Bounds on the magnetization curve of the spin-1 Heisenberg antiferromagnet on a 1/5-depleted body-centred cubic lattice, J = (1, 1/3)

Spins 1 sit on an infinite body-centred cubic lattice with 1/5 of its sites removed. Its 3D cell has four sites (A1 to A4), and A2(1,0,0) is A2 shifted by (1,0,0) cells. Each cell's twelve bonds form two symmetry classes:
class 1, J₁ = 1: A1–A2, A1–A2(1,0,0), A1–A4, A1–A4(1,0,0), A2–A3, A2–A3(−1,0,0), A3–A4, A3–A4(1,0,0) (making one-dimensional strands)
class 2, J₂ = 1/3: A1–A3(0,−1,0), A1–A3(1,−1,0), A2–A4(0,0,−1), A2–A4(−1,0,−1) (making chains)
H = Σ J Sᵢ·Sⱼ − h Σ Sᶻᵢ counts each bond once, with ħ = 1. Bound the ground-state energy per site e at every h ≥ 0, and the field h* at which all spins become polarized.

Decimal bounds and ranges are rounded outwards (lower ends down, upper ends up). Gaps and the trial energy's size come from the rounded bounds.

Let c₁, c₂ be the mean of ⟨S·S⟩ over each class, and m that of ⟨Sᶻ⟩. Then e = 2c₁ + (1/3)c₂ − hm. A piece with total spin T has Tᶻ ≤ T, so any rising line under its levels, plotted against T, is an operator inequality in Tᶻ. Averaged over the piece's symmetry copies, it holds for these means in any state. S₁, S₂, … are a piece's spins as listed, and a sum of spins shares its letter with its quantum number.

The bond A1–A2 has levels −2, −1, 1 at T = 0, 1, 2, so c₁ ≥ max[−2, 2m − 2, 4m − 3].
The bond A1–A3(0,−1,0) likewise gives c₂ ≥ max[−2, 2m − 2, 4m − 3].
(a) On the complete bipartite graph of 2 + 4 sites {A1, A3, A2, A4, A2(1,0,0), A4(1,0,0)}, K = S₁+S₂, L = S₃+S₄+S₅+S₆ and T = K+L give K·L = (1/2)T(T+1) − (1/2)L(L+1) − (1/2)K(K+1). Its lowest level for each T is −6, −8, −10, −7, −3, 2, 8 at T = 0, 1, 2, 3, 4, 5, 6, and Tᶻ averages to 6m. So
  8c₁ ≥ max[−10, 18m − 16, 24m − 19, 30m − 23, 36m − 28].
(b) On the complete bipartite graph of 2 + 3 sites {A1, A1(1,0,0), A2(1,0,0), A4(1,0,0), A3(1,−1,0)}, K = S₁+S₂, L = S₃+S₄+S₅ and T = K+L give K·L = (1/2)T(T+1) − (1/2)L(L+1) − (1/2)K(K+1). Its lowest level for each T is −6, −8, −6, −3, 1, 6 at T = 0, 1, 2, 3, 4, 5, and Tᶻ averages to 5m. So
  4c₁ + 2c₂ ≥ max[−8, 10m − 10, 15m − 12, 20m − 15, 25m − 19].

Minimizing e under these, with c₁ ≤ 1, c₂ ≤ 1 and |m| ≤ 1, gives a broken line:
h | optimal c₁, c₂ | optimal m | e ≥
0 to 5/3 | −5/4, −3/2 | 1/5 | −3 − (1/5)h
5/3 to 14/3 | −5/4, −5/6 | 1/3 | −25/9 − (1/3)h
14/3 to 11/2 | −11/10, −4/5 | 2/5 | −37/15 − (2/5)h
11/2 to 13/2 | −7/8, −1/2 | 1/2 | −23/12 − (1/2)h
13/2 to 22/3 | −23/40, −7/20 | 3/5 | −19/15 − (3/5)h
22/3 to 26/3 | −1/2, −1/4 | 5/8 | −13/12 − (5/8)h
26/3 to 28/3 | 0, 0 | 3/4 | −(3/4)h
above 28/3 | 1, 1 | 1 | 7/3 − h
As e is concave in h, and its slope is at least −1, only the corners need proof, each by a positive combination of the inequalities. For example:
  h = 0: e = (4/3)c₁ + (1/3)(2c₁ + c₂) ≥ −5/3 − 4/3 = −3
  h = 13/2: e = (4/3)(c₁ − 3m) + (1/6)(4c₁ + 2c₂ − 15m) ≥ −19/6 − 2 = −31/6
  h = 28/3: e = 2(c₁ − 4m) + (1/3)(c₂ − 4m) ≥ −6 − 1 = −7

Trial states give upper bounds. In the cone state the spins have azimuth 0° at A1, 180° at A2, 0° at A3, 180° at A4, advancing by 0°, 180° and 180° per cell along the axes, and one polar angle θ. So e ≤ −(7/3) sin²θ + (7/3) cos²θ − h cos θ, which is least at cos θ = (3/28)h, up to 1.
State 1 has all spins up: c₁ = 1, c₂ = 1 and m = 1, so e ≤ 7/3 − h.

The pieces are added one at a time below. Gaps are relative to 2.333, the size of the trial energy at h = 0. The last column is what the inequalities allow once e is at most the trial energy, before that is rounded.
h | e ≥ from bonds | with (a) | with (b) | e ≤ | gap | m over its saturated value
0 | −4.667 | −3.167 | −3.000 | −2.333 (cone) | 29% | ≤ 0.43
2 | −4.667 | −3.612 | −3.445 | −2.547 (cone) | 38% | ≤ 0.59
4 | −4.667 | −4.278 | −4.112 | −3.190 (cone) | 40% | 0.04 to 0.71
6 | −5.334 | −5.084 | −4.917 | −4.261 (cone) | 28% | 0.21 to 0.83
8 | −6.334 | −6.167 | −6.084 | −5.761 (cone) | 14% | 0.43 to 0.93

Above h = 28/3 the lower bound equals the polarized state's energy, so h* ≤ 28/3 < 9.334. The cone is lower than that state up to h = 28/3. So h* = 28/3 exactly.